Bounds on the charge gap of o-xylylene in the Hubbard model

The molecule is C₈H₈, with the SMILES C=C1C=CC=CC1=C. Its eight carbons, numbered in that order, have one π orbital each, and the eight bonds are 1–2–…–8 and 2–7. The Hamiltonian is H = −t Σ hᵢⱼ + U Σ nᵢ↑nᵢ↓, where hᵢⱼ = Σσ (c†ᵢσ cⱼσ + h.c.) hops along a bond. Here t = 1 and U = 4, so energies are in units of t.

E(N) is the lowest energy of this finite lattice model with N π electrons and any spin. We bound Δ = E(9) + E(7) − 2E(8), the model's ionization energy less its electron affinity.

Bounds are rounded outwards (lower ones down, upper ones up). Differences and percentages come from the printed numbers.

The Hückel levels are ±2.1935, ±1.2950, ±1.1935 and ±0.2950, so eight free electrons close a shell below a gap of 0.5900. Atom by atom, the frontier orbitals are (0.54, 0.16, −0.34, −0.26, 0.26, 0.34, −0.16, −0.54) at −0.2950 and (0.54, −0.16, −0.34, 0.26, 0.26, −0.34, −0.16, 0.54) at 0.2950. The graph is bipartite, so particle–hole symmetry gives E(9) = E(7) + 4.

energy | N = 7 | N = 8 | N = 9 | second difference
free electrons | −9.6590 | −9.9540 | −9.6590 | 0.5900
least interaction energy | 0 | 0 | 4 | 4
best determinant found (upper bounds) | −4.524 | −3.713 | −0.524 | 2.378
Lanczos vector (upper bounds) | −5.646 | −4.573 | −1.646 | 1.854

The Lanczos vectors have spins 1/2, 0 and 1/2. To prove Δ > 0, lower bounds on E(7) and E(9) must add up to more than 2×(−4.573) = −9.146. For each N we minimize ⟨H⟩ over moments for which ⟨A†B⟩ is a positive semidefinite matrix and ⟨A†(Σnᵢ − N)⟩ = 0, averaging over the symmetry (1↔8, 2↔7, 3↔6, 4↔5), and verify the dual solution in interval arithmetic. For N = 7 and 9 every multiplet has a member with total Sᶻ = ½, so that is fixed too. Rung 0 draws A and B from 1, cᵢσ, nᵢ, nᵢ↑nᵢ↓, cᵢ↑cᵢ↓ and the spins Sᵢ, and each later rung adds a family, all together with adjoints, spin-rotated images and i ↔ j.

rung | added | most moments | seconds | E(7) ≥ | E(8) ≥ | E(9) ≥ | Δ ≥ | Δ ≤
0 | – | 208 | 0.4 | −9.659 | −9.954 | −5.659 | −6.172 | 12.616
1 | nᵢ↓cᵢ↑ on the 8 atoms | 296 | 0.5 | −6.485 | −5.294 | −2.485 | 0.176 | 3.296
2 | Sᶻᵢcⱼ↑ + S⁻ᵢcⱼ↓ on the 8 bonds | 611 | 1.5 | −6.044 | −4.897 | −2.044 | 1.058 | 2.502
3 | Sᶻᵢcₖ↑ + S⁻ᵢcₖ↓ on the 10 pairs i, k two bonds apart | 1306 | 6.8 | −5.951 | −4.735 | −1.951 | 1.244 | 2.178
4 | nᵢcⱼ↑ on the 8 bonds | 1951 | 24 | −5.897 | −4.726 | −1.897 | 1.352 | 2.160
5 | c†ᵢσ cⱼσ′ and cᵢσ cⱼσ′ on the 8 bonds | 2285 | 32 | −5.894 | −4.724 | −1.894 | 1.358 | 2.156
6 | c†ⱼ↓cᵢ↑cᵢ↓ on the 8 bonds | 3032 | 58 | −5.824 | −4.688 | −1.824 | 1.498 | 2.084

Rung 1 is the first to prove Δ > 0. By the last, eight electrons are favoured over both 7 and 9 for every chemical potential between −4.573 + 5.824 = 1.251 and −1.824 + 4.573 = 2.749. From rung 2 on, the interaction provably widens the free gap of 0.5900. Rung 3 shows that the determinants' 2.378 is too high. The last brackets on the three energies are 0.178, 0.115 and 0.178 wide, which makes that on Δ 0.586 wide, or 32% of the trial states' |Δ|.

Rung 5 gives these bounds when it is told less about the sector.

rung 5 with | E(7) ≥ | E(8) ≥ | E(9) ≥ | Δ ≥ | Δ ≤
no condition on Sᶻ | −5.937 | −4.724 | −1.937 | 1.272 | 2.156
only ⟨Σnᵢ⟩ = N | −5.937 | −4.724 | −1.937 | 1.272 | 2.156

These are some of the last rung's uncertified moments, with the symmetry-averaged trial states' in brackets.

moment | N = 7 | N = 8 | N = 9
⟨n₁⟩ | 0.886 (0.872) | 1.000 (1.000) | 1.114 (1.128)
⟨n₂⟩ | 0.865 (0.869) | 1.000 (1.000) | 1.135 (1.131)
⟨n₃⟩ | 0.871 (0.881) | 1.000 (1.000) | 1.129 (1.119)
⟨n₄⟩ | 0.878 (0.878) | 1.000 (1.000) | 1.122 (1.122)
Σ⟨nᵢ↑nᵢ↓⟩ | 0.532 (0.584) | 0.772 (0.790) | 1.532 (1.584)

For other values of U rung 5 gives:

U | E(7) | E(8) | E(9) | Δ ≥ | trial Δ | Δ ≤
1 | [−8.320, −8.292] | [−8.157, −8.132] | [−7.320, −7.292] | 0.624 | 0.680 | 0.730
2 | [−7.282, −7.184] | [−6.727, −6.652] | [−5.282, −5.184] | 0.740 | 0.936 | 1.086
8 | [−4.544, −4.172] | [−2.742, −2.610] | [3.456, 3.828] | 4.132 | 4.876 | 5.140
16 | [−3.570, −3.207] | [−1.419, −1.359] | [12.430, 12.793] | 11.578 | 12.304 | 12.424